Gap of a valence-bond solid of spins 3/2 and 2

An infinite chain repeats the sites A, B, C, of spins 3/2, 3/2, 2. H = Σhᵢ has P(3) on AB, P(5/2) + 2P(7/2) on BC and P(5/2) + 2P(7/2) on CA, where P(J) projects two neighbours on total spin J. Bound the bulk gap Δ.

All bounds are rounded outwards (lower ones down, upper ones up). The percentage width comes from the printed bounds, as does the percentage after “at least”, which is rounded down.

The ground state Ω has n = 1, 2, 2 spin-½ singlets on AB, BC, CA, which caps J at 2, 3/2, 3/2, and is unique by the AKLT argument. With x = Sᵢ·Sᵢ₊₁:
AB: J = 0, 1, 2, 3 has x = −15/4, −11/4, −3/4, 9/4, so h = (4x + 15)(4x + 11)(4x + 3)/5760
BC, CA: J = 1/2, 3/2, 5/2, 7/2 has x = −9/2, −3, −1/2, 3, so h = −(2x + 9)(x + 3)(5x − 29)/630

Upper bounds. The single mode ΣuᵢSᵢᶻΩ is orthogonal to Ω. Sᵢᶻ raises a bond's total spin J by at most 1, so the bond costs K|uᵢ − uᵢ₊₁|², with K the product of the top J's probability, the mean squared matrix element and the first penalty. Correlations are ⟨SᵢᶻSⱼᶻ⟩ = (Sᵢ+1)(Sⱼ+1)/3 times −n/(n+2) for each bond between.
bond | J: probability | squared element | K | −n/(n+2)
AB | 0: 1/6, 1: 5/12, 2: 5/12 | 2 → 3: 7/20 | 7/48 | −1/3
BC | 1/2: 1/2, 3/2: 1/2 | 3/2 → 5/2: 7/10 | 7/20 | −1/2
CA | 1/2: 1/2, 3/2: 1/2 | 3/2 → 5/2: 7/10 | 7/20 | −1/2
For uᵢ = (−1)ⁱ a cell has energy 203/60 and squared norm 173/11, so Δ ≤ 0.216. Multiplying uᵢ by 2, 2, 1 on A, B, C changes these to 259/30 and 448/11, so Δ ≤ 0.212. Optimizing a plane wave that alters Ω's matrix-product tensors on 1, 2, 3 sites (13, 51, 210 parameters, 0.2 s) gives Δ ≤ 0.212, 0.1839, 0.1825 at a phase per cell of π. On 2 sites, waves with Sᶻ = 0, 1, 2 give 0.1839, 0.1839, 0.504.

On three sites the penalized spins of the two bonds overlap by 6j symbols. The lowest sectors of h₁ + h₂ with several states in which both bonds can be penalized:
sites | total spin | bond spins | overlaps | least nonzero level
ABC | 1 | 3 × 5/2 | [[√2/10]] | 50E² − 100E + 49 = 0, E = (10 − √2)/10
ABC | 2 | 3 × 5/2,7/2 | [[3√21/35,√7/35]] | 175E³ − 700E² + 846E − 294 = 0, E = 0.6031
ABC | 3 | 3 × 5/2,7/2 | [[9√7/35,√70/35]] | 175E³ − 700E² + 774E − 168 = 0, E = 0.2855
ABC | 4 | 3 × 5/2,7/2 | [[√35/7,√14/7]] | 7E² − 28E + 26 = 0, E = (14 − √14)/7
BCA | 1 | 5/2 × 5/2 | [[3/10]] | 7/10
BCA | 2 | 5/2,7/2 × 5/2,7/2 | [[47/70,4√3/35], [4√3/35,1/35]] | (350E² − 795E + 196)(350E² − 1305E + 1176) = 0, E = 0.2814
BCA | 3 | 5/2,7/2 × 5/2,7/2 | [[23/35,6√10/35], [6√10/35,1/7]] | 8/7
BCA | 4 | 5/2,7/2 × 5/2,7/2 | [[−3/7,2√10/7], [2√10/7,3/7]] | 18/7
CAB has the same least levels as ABC.
Over all sectors, listed or not, the nonzero levels are at least 0.2855 on ABC and CAB; 0.2814 on BCA. As H² ≥ Σ(hᵢ + hᵢ₊₁)² − Σhᵢ², and h² is at most its largest weight times h, H² ≥ γH holds with γ, set by BC, equal to 0.2855 + 0.2814 − 2, which is not positive.

Lower bounds. Let εₘ be the least nonzero level of m consecutive terms with open ends. Terms more than 1 apart commute, so their products are ≥ 0, and ‖h‖ ≤ 2. Squaring the block and adding its translates, as Knabe did, then gives Δ ≥ (mεₘ − 2)/(m − 1), which no length below makes positive. More flexibly, a semidefinite program makes Σᵢⱼhᵢhⱼ/(m − |i − j|) − γΣhᵢ/m + Y⊗1 − 1⊗Y ≥ 0 on the block, where Y acts on the excited states of m − 1 terms, within each total spin. Over all translates Y cancels and only distant products are missing, so H² ≥ γH and Δ ≥ γ.
m | largest matrix | εₘ ≥ | its total spin and sites | unknowns in Y | γ | seconds
2 | 4 | 0.2814 | 2, BCA | 5 | fails (≈ −0.46) | 0.04
3 | 13 | 0.2564 | 3/2, ABCA | 61 | 0.0843 | 0.2
4 | 46 | 0.2188 | 3, ABCAB | 777 | 0.1767 | 0.7
5 | 160 | 0.2212 | 2, BCABCA | – | not run | 0.2

What mattered at m = 4. Each version of that inequality is limited by a worst block state (uncertified), whose products at distance 0, 1, … add up to about the best γ, in units of its energy. With Y = 0 it has 15, 35, 35, 15% of its energy on successive terms, whereas Y forces equal shares, on average over where the block starts.
version | % of its energy in the leading parts of h | products by distance | γ
Y = 0 | BC(5/2): 34, CA(5/2): 34, AB(3): 30, BC(7/2): 1, the rest: 1 | 1.0174, −1.1414, 0.1319, 0.0010 | 0.00886
no products beyond distance 1 | BC(5/2): 33, CA(5/2): 33, AB(3): 32, BC(7/2): 1, the rest: 1 | 1.025, −1.098 | none
full | BC(5/2): 34, CA(5/2): 34, AB(3): 30, BC(7/2): 1, the rest: 1 | 1.015, −0.959, 0.119, 0.003 | 0.1767

So 0.1767 ≤ Δ ≤ 0.1825, a width of 3.2% of the upper bound. The bound from the best explicit u above is too high by at least 16%.